A moment hierarchy for spins 1/2 on a fullerene cage of 12 pentagons and 8 hexagons

All 36 sites have spin s = 1/2. H = Σ J Sᵢ·Sⱼ over 54 bonds:
J = 1 on the path 1–2–…–36, 1–6, 1–18, 2–16, 3–14, 4–11, 5–9, 7–20, 8–22, 10–23, 12–25, 13–27, 15–29, 17–30, 19–31, 21–36, 24–35, 26–34, 28–33, 32–36
It has 6.9×10¹⁰ states and 12 site symmetries. Enclose its ground-state energy E₀.

Bounds are rounded outwards (lower ones down, upper ones up). Gaps and percentages come from the printed bounds.

Luttinger–Tisza. As a matrix, J + diag(μ) ⪰ 0 for μ = 2.72 on {1,6,23,24,28,29}, 2.3 on {2,5,7,10,15,18,22,25,27,30,33,35}, 2.88 on {3,4,11,12,13,14,19,20,21,31,32,36} and 2.02 on {8,9,16,17,26,34}. Then H + ½Σ μSᵢ² is a sum of squares, and E₀ ≥ −½Σ μ s(s+1) = −½(6×2.72×0.75 + 12×2.3×0.75 + 12×2.88×0.75 + 6×2.02×0.75) ≥ −33.975. With s² instead, unentangled states have ⟨H⟩ ≥ −11.325.

Or split H into solvable pieces and their symmetry images, and add up the minima. S(A) sums the spins on the sites A:
  0.5 S₁·S(2,6,18) ≥ −0.5×(1/2)×(3/2 + 1) = −0.625 [6 images]
  0.5 S₂·S(1,3,16) ≥ −0.5×(1/2)×(3/2 + 1) = −0.625 [12 images]
  0.5 S₃·S(2,4,14) ≥ −0.5×(1/2)×(3/2 + 1) = −0.625 [12 images]
  0.5 S₈·S(7,9,22) ≥ −0.5×(1/2)×(3/2 + 1) = −0.625 [6 images]
Pairs in several pieces get their full J: 2×0.5 = 1 on 1–2, 1–6, 2–3, 2–16, 3–4, 3–14, 8–9 (and pairs equivalent by symmetry). So E₀ ≥ −6×0.625 − 12×0.625 − 12×0.625 − 6×0.625 = −22.5. Luttinger–Tisza's optimum would make 0.5 S₃·S(2,4,14) ≈ −1.08, below its minimum.

Singlets on 1–6, 2–16, 3–14, 4–11, 5–9, 7–20, 8–22, 10–23, 12–25, 13–27, 15–29, 17–30, 18–19, 21–36, 24–35, 26–34, 28–33, 31–32 give E₀ ≤ −18×0.75 = −13.5.

Matrix-product states of spin 0 keeping 10, 30, 100 and 300 multiplets (43 s) certify E₀ ≤ −17.625, −18.010, −18.136 and −18.157. From below, minimize ⟨H⟩ over moments that obey ⟨O†O⟩ ≥ 0 for O in a growing span of operators, and two commutator conditions that any ground state meets. Quadratics are Sᵢ·Sⱼ, Sᵢ×Sⱼ and the symmetric traceless tensors SᵢᵃSⱼᵇ. Gaps are relative to the best trial energy, −18.157:
  the identity and the 36 spins, which is Luttinger–Tisza with the best μ (64 moments, <0.1 s): E₀ ≥ −33.966, gap 87%
  + quadratics on the 54 bonds (447 moments, 0.4 s): E₀ ≥ −20.386, gap 12%
  + ⟨[H, Sᵢ·Sⱼ×Sₖ]⟩ = 0 on connected sites, where it needs no new moments (447 moments, 0.2 s): no equation qualifies yet, so no gain
  + ⟨[O†, [H, O]]⟩ ≥ 0 on bonds (457 moments, 0.5 s): E₀ ≥ −19.785, gap 9.0%
So −0.5496 ≤ E₀/36 ≤ −0.5043. Entanglement gains at least −11.325 + 18.157 = 6.832, and the enclosure's width, 1.628, is 24% of that.

The quadratics gain 13.58 in reaching −20.386. That bound barely changes without Sᵢ·Sⱼ, falls to −23.261 (21% of the gain lost) without Sᵢ×Sⱼ and barely changes without the tensors.

Uncertified mean ⟨Sᵢ·Sⱼ⟩ in the last relaxation (trial state in brackets), for 90 of the 630 pairs:
  distance 1: −0.373 (−0.360) on 12 pairs like 1–2, −0.381 (−0.361) on 3 pairs like 1–6, −0.370 (−0.436) on 12 pairs like 2–3, −0.337 (−0.154) on 12 pairs like 2–16, −0.393 (−0.353) on 6 pairs like 3–4, −0.367 (−0.284) on 6 pairs like 3–14, −0.377 (−0.616) on 3 pairs like 8–9
  distance 2: 0.198 (0.177) on 12 pairs like 1–3
  distance 3: −0.210 (−0.161) on 12 pairs like 1–4
  distance 4: −0.104 (−0.100) on 12 pairs like 1–10
The pieces' gap of 24% arises as the trial state's unrounded correlations give 0.5 S₁·S(2,6,18) ≈ −0.54 against −0.625, 0.5 S₂·S(1,3,16) ≈ −0.48 against −0.625, 0.5 S₃·S(2,4,14) ≈ −0.54 against −0.625 and 0.5 S₈·S(7,9,22) ≈ −0.46 against −0.625.

With ⟨H⟩ at most the trial energy, quadratics and commutators certify that in any ground state ⟨Sᵢ·Sⱼ⟩, averaged over the 12 pairs like 2–16, is in [−0.498, 0.001], which leaves its sign open. Likewise S(S+1) ≤ 50, so the total spin is at most 6.